The hyperfine ground state of an organic radical with 12 nuclei

A spin 1/2, S₁, has H = Σ A S₁·I (model values, MHz) with 6 × ¹H (I = 1/2, A = 12), 2 × ¹H (I = 1/2, A = 8), 1 × ¹³C (I = 1/2, A = 6) and 3 × ¹H (I = 1/2, A = −30). Bound the lowest energy E₀.

Bounds are rounded outwards (lower ones down, upper ones up), term by term in the sums for δ. Errors come from the printed bounds.

E₀ is at least the sum of the minima of H's parts, and for spins a ≤ b a dot product lies between −a(b+1) and ab. Nucleus by nucleus, E₀ ≥ −6×12×(1/2)×(1/2 + 1) − 2×8×(1/2)×(1/2 + 1) − 6×(1/2)×(1/2 + 1) − 3×30×(1/2)×(1/2) = −93.

Call the groups' total spins S₂ to S₅. A star of bonds has no sign problem, so by Perron–Frobenius the ground state has each at its largest size, K = 6×1/2 = 3 for S₂, 2×1/2 = 1 for S₃, 1/2 for S₄ and 3×1/2 = 3/2 for S₅. Lieb–Mattis gives its total spin, S = |3 + 1 + 1/2 − 3/2 − 1/2| = 5/2. The collinear state gives E₀ ≤ −(1/2)×(12×3 + 8×1 + 6×1/2 + 30×3/2) = −46, and group by group E₀ ≥ −12×(1/2)×(3 + 1) − 8×(1/2)×(1 + 1) − 6×(1/2)×(1/2 + 1) − 30×(1/2)×(3/2) = −59.

Slice the couplings into nested layers, each with one coupling to a sum of spins S(…):
  4 S₁·S₂ ≥ −4×(1/2)×(3 + 1) = −8
  2 S₁·S(2,3) ≥ −2×(1/2)×(4 + 1) = −5
  6 S₁·S(2,3,4) ≥ −6×(1/2)×(9/2 + 1) = −16.5
  −30 S₁·S₅ ≥ −30×(1/2)×(3/2) = −22.5
So E₀ ≥ −52.

The negative couplings give at least −22.5, and the positive ones can be treated better. For spin 1/2 and A > 0 the ground state has every group up and the central spin down, mixed with single flip-flops. Its energy is −ΣAK/2 − δ, where the secular equation reads δ = Σ A²K/(2ΣAK + 2δ − A). Here 2ΣAK = 94 and A²K = 12²×3 = 432, 8²×1 = 64, 6²×1/2 = 18. The right side falls with δ, so upper and lower bounds alternate, starting from half the largest A:
  δ ≤ 6 gives δ ≥ 432/94 + 64/98 + 18/100 ≥ 4.595 + 0.653 + 0.18 = 5.428
  δ ≥ 5.428 gives δ ≤ 432/92.856 + 64/96.856 + 18/98.856 ≤ 4.653 + 0.661 + 0.183 = 5.497
  δ ≤ 5.497 gives δ ≥ 432/92.994 + 64/96.994 + 18/98.994 ≥ 4.6454 + 0.6598 + 0.1818 = 5.487
  δ ≥ 5.487 gives δ ≤ 432/92.974 + 64/96.974 + 18/98.974 ≤ 4.6465 + 0.66 + 0.1819 = 5.4884
So E₀ ≥ −22.5 − (94/4 + 5.4884) = −51.4884.

From above, couple spins of sizes a and b to c (a ⊗ b → c), step by step. In a coupled state Sᵢ acts as gᵢS(X) (projection theorem), with g = 1 at first. Joining X to Y adds the energy G times the product S(X)·S(Y), where G = Σ A gᵢgⱼ over the bonds between them:
  Align S(1,5) to 2: g = 1/4 for spin 1/2 and 3/4 for spin 3/2, inner bonds −30×0.75 = −22.5.
  Align S(2,3,4) to 9/2: g = 1/9 for spin 1/2, 2/9 for spin 1 and 2/3 for spin 3.
  S(1,5) with S(2,3,4), 2 ⊗ 9/2 → 5/2: product (8.75 − 6 − 24.75)/2 = −11, G = 12×(1/4)×(2/3) + 8×(2/9)×(1/4) + 6×(1/9)×(1/4) = 47/18, energy −517/18.
So E₀ ≤ −22.5 − 517/18 = −461/9, with S = 5/2.

Diagonalizing 35 states certifies −51.428 ≤ E₀ ≤ −51.427 MHz. Measured from the upper end, and relative to the 5.427 that it gains below the collinear state, the errors are 766% for nuclei, 140% for groups, 11% for layers, 1.1% for δ and 3.8% for the coupled state. At total Sᶻ = 5/2, ⟨Sᶻ⟩ ≈ −0.352 for S₁, 2.541 for S₂, 0.904 for S₃, 0.468 for S₄ and −1.061 for S₅.